Seven quantum particles joined as a network of 8 bonds: bounds from springs

Seven distinguishable particles of mass 1 move in the two-dimensional continuum at zero total momentum. They are bonded along 12, 15, 23, 25, 34, 36, 37, 56, and H = Σpᵢ²/2mᵢ + Σ_bonds v(r), with ħ = 1. Bound the ground-state energy E for v = −1/r and v = r³.

Bounds are rounded outwards (lower ones down, upper ones up), and the constants in their formulas in the safe direction. Percentages come from the printed numbers.

If the kinetic energy is at least Σap², with each p conjugate to its bond, then E is at least the sum of the lowest levels e(a) of ap² + v. The naive split divides each particle's 1/2m equally among its bonds. Any springs kr²/2 on the bonds give a split that wastes nothing: if their ground state has ⟨r²⟩ = D on a bond, then a = kD²/2 and p = Σₗ⟨rₗ·r⟩pₗ/⟨r²⟩ (optimized Hall–Post). In the tables D, a and e are rounded down in turn, and sums count each bond of a row. For k = 1 the normal modes' z = ω² solve (z − 1)(z⁵ − 15z⁴ + 83z³ − 207z² + 223z − 77) = 0, and are 0.634, 1, 1.74, 3.32, 3.87, 5.44, so Σω = ΣD ≈ 9.24.
bonds | naive a | D | a
12 | 1/4 + 1/6 = 5/12 | 1.105415 | 0.610971
15 | 1/4 + 1/6 = 5/12 | 1.108308 | 0.614173
23 | 1/6 + 1/8 = 7/24 | 1.092627 | 0.596916
25 | 1/6 + 1/6 = 1/3 | 1.029938 | 0.530386
34, 37 | 1/8 + 1/2 = 5/8 | 1.303798 | 0.849944
36 | 1/8 + 1/4 = 3/8 | 1.132433 | 0.641202
56 | 1/6 + 1/4 = 5/12 | 1.159555 | 0.672283

For v = −1/r, scaling gives e(a) = −1/a. The best springs obey k ∝ 1/D^(3/2), solved by iteration (0.05 s) and rounded.
bond | naive e | e at k = 1 | tuned k | D | a | e
12 | −2.4000 | −1.6368 | 0.87 | 1.1790 | 0.6046 | −1.6540
15 | −2.4000 | −1.6283 | 0.87 | 1.1834 | 0.6091 | −1.6418
23 | −3.4286 | −1.6753 | 0.8 | 1.2464 | 0.6214 | −1.6093
25 | −3.0000 | −1.8855 | 1 | 1.0759 | 0.5787 | −1.7281
34 (×2) | −1.6000 | −1.1766 | 0.36 | 2.1257 | 0.8133 | −1.2296
36 | −2.6667 | −1.5596 | 0.72 | 1.3426 | 0.6489 | −1.5411
56 | −2.4000 | −1.4875 | 0.72 | 1.3413 | 0.6476 | −1.5442
Summing over bonds gives E ≥ −19.4953 (naive), −12.2262 (k = 1) and −12.1777 (tuned k). Parabolas α + 0.643 kr²/2 that touch v lie above it, so envelope theory gives Σα + Σω ≤ −9.1312 + 7.5917 × √0.643, and E ≤ −3.0436. A Gaussian with variances sD has ⟨H⟩ ≤ 1.8980/s − 8.5201/√s, so E ≤ −9.5616 at s = 0.198. Write it as exp(−ρ²/4s). Any function of this hyperradius ρ sees at most −0.63267∇² − 27.623/ρ in 12 dimensions, the operator that reproduces those terms, so E ≤ −9.9673.
Thus −12.1777 ≤ E ≤ −9.9673. Relative to the best upper bound, the three splits fall short by 96%, 23% and 22%, and the envelope misses by 69%. Tuning the springs closes 2% of the gap left at k = 1.

For v = r³, scaling gives e(a) ≥ 2.18746 a^(3/5). The best springs obey k ∝ √D, solved by iteration (0.06 s) and rounded.
bond | naive e | e at k = 1 | tuned k | D | a | e
12 | 1.293 | 1.62761 | 0.94 | 1.142657 | 0.613662 | 1.63191
15 | 1.293 | 1.63273 | 0.94 | 1.145202 | 0.616399 | 1.63627
23 | 1.044 | 1.60504 | 0.93 | 1.129789 | 0.593536 | 1.59958
25 | 1.131 | 1.49518 | 0.91 | 1.071527 | 0.522417 | 1.48166
34 (×2) | 1.649 | 1.98414 | 1 | 1.306075 | 0.852915 | 1.98830
36 | 1.214 | 1.67547 | 0.94 | 1.166282 | 0.639300 | 1.67248
56 | 1.293 | 1.72373 | 0.95 | 1.193167 | 0.676232 | 1.72980
Summing over bonds gives E ≥ 10.566 (naive), 13.72804 (k = 1) and 13.72830 (tuned k). Parabolas α + 2.68 kr²/2 that touch v lie below it, so envelope theory gives Σα + Σω ≥ −2.463 + 9.018 × √2.68, and E ≥ 12.300. A Gaussian with variances sD has ⟨H⟩ ≤ 2.2546/s + 38.747 s^(3/2), so E ≤ 13.786 at s = 0.273. Functions of its hyperradius see at most −0.75154∇² + 0.87850 ρ³ in 12 dimensions, so E ≤ 13.770.
Thus 13.72830 ≤ E ≤ 13.770. Relative to the best upper bound, the three splits fall short by 23%, 0.30% and 0.30%, and the envelope misses by 11%. Tuning the springs closes under 1% of the gap left at k = 1.